The best order of 9 unequal line charges on a ring

9 classical particles move on a circle of radius 1: 2 of kind A (charge q = 1), 3 of kind B (charge q = 2), 2 of kind C (charge q = 4) and 2 of kind D (charge q = 9). A pair at chord distance r adds −qq′ ln r. Find the order in the ground state, and enclose its energy E₀.

Bounds, including the cost of other orders, are rounded outwards (lower ones down, upper ones up), and the closest rival's energy down and its slack up. Percentages come from the printed bounds.

Clusters first. Each pair is best off diametrically opposite, which gives AA 1 × (−0.6931), AB 6 × (−1.3863), AC 4 × (−2.7726), AD 4 × (−6.2383), BB 3 × (−2.7726), BC 6 × (−5.5452), BD 6 × (−12.4766), CC 1 × (−11.0904), CD 4 × (−24.9533), DD 1 × (−56.1449). So E₀ ≥ −328.56. The sum of a triple's three such pair energies has the minimum (certified as below) AAB −2.8072 (×3), AAC −5.3061 (×2), AAD −11.8778 (×2), ABB −4.4987 (×6), ABC −8.1633 (×12), ABD −17.8815 (×12), ACC −14.2657 (×2), ACD −30.3776 (×8), ADD −62.8340 (×2), BBB −6.5917 (×1), BBC −11.2288 (×6), BBD −23.7965 (×6), BCC −17.9947 (×3), BCD −36.4407 (×12), BDD −70.2671 (×3), CCD −49.7625 (×2), CDD −86.7276 (×2). Each pair lies in 7 triples, and dividing the total by 7 gives E₀ ≥ −281.62. The 126 clusters of 4, divided by 21, give −249.32. The 126 clusters of 5, divided by 35, give −224.83.

In a fixed cyclic order a pair's angle θ stays between 0 and 2π, and with r = 2 sin(θ/2) its energy has a second derivative of at least (1/4)qq′. Under shifts δ with Σqδ = 0, the pairs' Taylor terms ½ × (1/4)qq′(δ − δ′)² add up to (17/4)Σqδ², as Σq = 34. So trial angles with net torques G (per radian) bound their whole order by E ≥ E_trial − Σ (1/17)G²/q. Take ABCADBCBD at 0, 20.4, 54.7, 84.6, 132.9, 187.6, 222.8, 258, 312.6 degrees. For each later particle, a row gives the distance, the pair energy and the torque on that particle, each calculated from the angles.
A₁ | 0.354, 2.07596, 5.558 | 0.919, 0.33853, 3.867 | 1.346, −0.29716, 0.549 | 1.833, −5.45566, 1.961 | 1.996, −1.38189, −0.066 | 1.862, −2.48684, −0.784 | 1.554, −0.88204, −0.81 | 0.804, 1.96457, −10.251
B₂ | 0.59, 4.22447, 12.962 | 1.063, −0.12181, 1.594 | 1.663, −9.15456, 6.014 | 1.988, −2.74758, 0.224 | 1.962, −5.39135, −0.792 | 1.753, −2.24443, −1.1 | 1.115, −1.96729, −13.393
C₃ | 0.516, 2.64697, 7.49 | 1.261, −8.35862, 22.149 | 1.833, −4.84948, 1.743 | 1.989, −11.00393, 0.834 | 1.959, −5.37865, −0.825 | 1.555, −15.90214, −14.55
A₄ | 0.818, 1.80524, 10.036 | 1.565, −0.89605, 0.795 | 1.868, −2.50035, 0.764 | 1.997, −1.38298, 0.058 | 1.827, −5.42453, −2.004
D₅ | 0.919, 1.52339, 17.4 | 1.413, −12.44521, 18.031 | 1.775, −10.32665, 4.675 | 2, −56.14464, 0.106
B₆ | 0.605, 4.02366, 12.61 | 1.153, −0.569, 2.835 | 1.774, −10.31848, 4.685
C₇ | 0.605, 4.02366, 12.61 | 1.412, −12.41371, 18.063
B₈ | 0.917, 1.55379, 17.437
particle | G | slack
A₁ | −0.024 | 3.4×10⁻⁵
B₂ | 0.049 | 7.1×10⁻⁵
C₃ | −0.012 | 2.1×10⁻⁶
A₄ | −0.016 | 1.5×10⁻⁵
D₅ | −0.052 | 1.8×10⁻⁵
B₆ | −0.034 | 3.4×10⁻⁵
C₇ | −0.01 | 1.5×10⁻⁶
B₈ | 0.006 | 1.1×10⁻⁶
D₉ | 0.093 | 5.7×10⁻⁵
The rows' pair energies sum to −6.12453 − 17.40255 − 42.84585 − 8.39867 − 77.39311 − 6.86382 − 8.39005 + 1.55379. The minimum for ABCADBCBD is therefore in [−165.86503, −165.86479].

trial for ABCADBCBD | lower | upper | gap/(Σ_pairs qq′)
equal spacing | −178 | −158 | 4.2%
equilibrium rounded to 5° | −165.98 | −165.78 | 0.042%
equilibrium rounded to 1° | −165.886 | −165.857 | 0.0061%
equilibrium rounded to 0.1° | −165.86503 | −165.86479 | 5.1×10⁻⁵%
Here Σ_pairs qq′ = 474. Measured from the final upper bound, the cluster bounds leave 34%, 24%, 18% and 12%.

The closest rival, ABCBDBCAD, taken at 0, 20.4, 54.4, 89.4, 144, 198.8, 234.2, 264.3, 312.7, has the torques −0.0048, −0.0317, 0.0526, 0.0127, −0.038, −0.0187, 0.046, −0.0035, −0.0146, so it can't go below its energy less its slack, −165.85670 − 0.00013 = −165.85683. Certifying all 432 orders (up to rotation and reflection) at their equilibria, in interval arithmetic, took 0.6 s. The table has the lowest 14 and the highest two.
rank | order | spacings, each to the nearest degree | E, at least
1 | ABCADBCBD | 20, 34, 30, 48, 55, 35, 35, 55, 47 | −165.864881
2 | ABCBDBCAD | 20, 34, 35, 55, 55, 35, 30, 48, 47 | −165.85674
3 | ABCBDACBD | 20, 34, 35, 55, 48, 30, 35, 55, 47 | −165.85670
4 | AACBDBCBD | 15, 28, 35, 55, 55, 35, 35, 55, 47 | −165.8438
5 | ACBBDACBD | 30, 34, 25, 54, 48, 30, 35, 55, 48 | −165.8395
6 | ACBBDBCAD | 30, 34, 25, 54, 55, 35, 30, 48, 48 | −165.8394
7 | ABBDBCCAD | 20, 26, 54, 55, 35, 44, 30, 48, 47 | −165.8350
8 | ABBDACCBD | 20, 26, 54, 48, 30, 44, 35, 55, 47 | −165.8349
9 | ABDBCBDAC | 20, 54, 55, 35, 35, 55, 48, 30, 28 | −165.8330
10 | ABADBCCBD | 21, 21, 48, 55, 35, 44, 35, 55, 48 | −165.8301
11 | ACCADBBBD | 30, 44, 30, 48, 54, 25, 25, 54, 48 | −165.8244
12 | ABDACBDBC | 20, 54, 48, 30, 35, 55, 55, 35, 28 | −165.8238
13 | ABDBCADBC | 20, 54, 55, 35, 30, 48, 55, 35, 28 | −165.8237
14 | ACADBBCBD | 30, 30, 49, 54, 25, 34, 35, 55, 49 | −165.8198
431 | ABABCDDCB | 18, 18, 18, 33, 66, 91, 66, 33, 18 | −164.49
432 | AABBCDDCB | 13, 17, 23, 33, 66, 91, 66, 33, 18 | −164.47
The first equilibrium's energy is at most −165.864880. So −165.864881 ≤ E₀ ≤ −165.864880, and the ground state is ABCADBCBD. Any inequivalent order costs at least 0.0081 more, about 0.0017% of Σ_pairs qq′.